Moments of a positive wave function for a sextic potential in three dimensions

(a) A particle in three dimensions has H = −∇² + V with V = r⁶ + 2r⁴ − r² (ħ²/2m = 1). E₀ is its lowest energy. Enclose E₀ by the method of Handy and Bessis, with no trial state.
(b) As in (a), with V = r⁶ + 2r⁴ − 6r².
(c) As in (a), with V = r⁶ + 2r⁴ − 10r².

Bounds are rounded outwards (lower ones down, upper ones up). Gaps and percentages come from the rounded numbers as printed.

(a) The ground state has no node, so work among radial states. Here ∇²ψ = ψ″ + 2ψ′/r, with weight r².

The lowest eigenfunction ψ is positive, so μₙ = (r²ⁿ e^(−r⁴/4 − r²/2), ψ) are moments of a positive measure; set μ₀ = 1. Moving H onto the test function gives Eμₙ = (H(r²ⁿ e^(−r⁴/4 − r²/2)), ψ), which fixes each next moment.

Eμ₀ = 3μ₀ + 3μ₁ gives μ₁ = (E − 3)/3. Now μ₁ ≥ 0, that is E ≥ 3.

Eμ₁ = −6μ₀ + 7μ₁ + 7μ₂ gives μ₂ = (E² − 10E + 39)/21. By Cauchy–Schwarz, μ₀μ₂ − μ₁² ≥ 0, that is −2E² + 6E + 27 ≥ 0. Its real zeros are near −2.47 and 5.4686. It is negative for E ≥ 5.47, so E₀ < 5.47.

Eμ₂ = −20μ₁ + 11μ₂ + 11μ₃ gives μ₃ = (E³ − 21E² + 289E − 849)/231. By Cauchy–Schwarz, μ₁μ₃ − μ₂² ≥ 0, that is −2E⁴ + 26E³ + 253E² − 1716E + 549 ≥ 0. Its real zeros are near −9.64, 0.337, 4.8275 and 17.5. It is negative on [3, 4.82], so E₀ > 4.82.

Eμ₃ = −42μ₂ + 15μ₃ + 15μ₄ gives μ₄ = (E⁴ − 36E³ + 1066E² − 9804E + 30753)/3465. By Cauchy–Schwarz, μ₂μ₄ − μ₃² ≥ 0, that is −2E⁶ + 62E⁵ + 415E⁴ − 16504E³ + 43176E² − 113958E + 1190511 ≥ 0. Its real zeros are near −16.7, 5.10443, 15.5 and 29.3. It is negative on [5.105, 5.47], so E₀ < 5.105.

So 4.820 ≤ E₀ ≤ 5.105, a gap of 5.6% of the zero-point energy (5.12). Numerically (uncertified) E₀ ≈ 5.0050. On the same scale the lower bounds 3.000 and 4.820 miss it by 39% and 3.6%, and the upper bounds 5.470 and 5.105 by 9.1% and 2.0%.

(b) Eμ₀ = 3μ₀ − 2μ₁ gives μ₁ = (3 − E)/2. Now μ₁ ≥ 0, that is E ≤ 3.

Eμ₁ = −6μ₀ + 7μ₁ + 2μ₂ gives μ₂ = (−E² + 10E − 9)/4. By Cauchy–Schwarz, μ₀μ₂ − μ₁² ≥ 0, that is −E² + 8E − 9 ≥ 0. Its real zeros are near 1.3542 and 6.65. It is negative for E ≤ 1.35, so E₀ > 1.35.

Eμ₂ = −20μ₁ + 11μ₂ + 6μ₃ gives μ₃ = (−E³ + 21E² − 159E + 219)/24. By Cauchy–Schwarz, μ₁μ₃ − μ₂² ≥ 0, that is −E⁴ + 18E³ − 66E² − 78E + 207 ≥ 0. Its real zeros are near −1.85, 1.48326, 6.21 and 12.2. It is negative on [1.484, 3], so E₀ < 1.484.

Eμ₃ = −42μ₂ + 15μ₃ + 10μ₄ gives μ₄ = (−E⁴ + 36E³ − 726E² + 5124E − 5553)/240. By Cauchy–Schwarz, μ₂μ₄ − μ₃² ≥ 0, that is −E⁶ + 36E⁵ − 255E⁴ − 1272E³ + 8793E² + 21636E − 44937 ≥ 0. Its real zeros are near 1.44622, 6.59, 12.2 and 23.7. It is negative on [1.35, 1.446], so E₀ > 1.446.

So 1.446 ≤ E₀ ≤ 1.484, a gap of 0.84% of the zero-point energy (4.51). Numerically (uncertified) E₀ ≈ 1.4563. On the same scale the lower bounds 1.350 and 1.446 miss it by 2.4% and 0.23%, and the upper bounds 3.000 and 1.484 by 34% and 0.61%.

(c) Eμ₀ = 3μ₀ − 6μ₁ gives μ₁ = (3 − E)/6. Now μ₁ ≥ 0, that is E ≤ 3.

Eμ₁ = −6μ₀ + 7μ₁ − 2μ₂ gives μ₂ = (E² − 10E − 15)/12. By Cauchy–Schwarz, μ₀μ₂ − μ₁² ≥ 0, that is E² − 12E − 27 ≥ 0. Its real zeros are near −1.9373 and 13.9. It is negative on [−1.93, 3], so E₀ < −1.93.

Eμ₂ = −20μ₁ + 11μ₂ + 2μ₃ gives μ₃ = (E³ − 21E² + 55E + 285)/24. By Cauchy–Schwarz, μ₁μ₃ − μ₂² ≥ 0, that is −E⁴ + 22E³ − 94E² − 210E + 315 ≥ 0. Its real zeros are near −2.30816, 1.09, 8.44 and 14.8. It is negative for E ≤ −2.309, so E₀ > −2.309.

Eμ₃ = −42μ₂ + 15μ₃ + 6μ₄ gives μ₄ = (E⁴ − 36E³ + 454E² − 1380E − 5535)/144. By Cauchy–Schwarz, μ₂μ₄ − μ₃² ≥ 0, that is −E⁶ + 40E⁵ − 427E⁴ − 80E³ + 14145E² − 9000E − 80325 ≥ 0. Its real zeros are near −4.47, −2.269121, 3.18, 8.22, 14.6 and 20.7. It is negative on [−2.2691, −1.93], so E₀ < −2.2691.

So −2.3090 ≤ E₀ ≤ −2.2691, a gap of 0.77% of the zero-point energy (5.15). Numerically (uncertified) E₀ ≈ −2.27675. On the same scale the lower bound misses it by 0.63%, and the upper bounds 3.0000, −1.9300 and −2.2691 by 102%, 6.7% and 0.15%.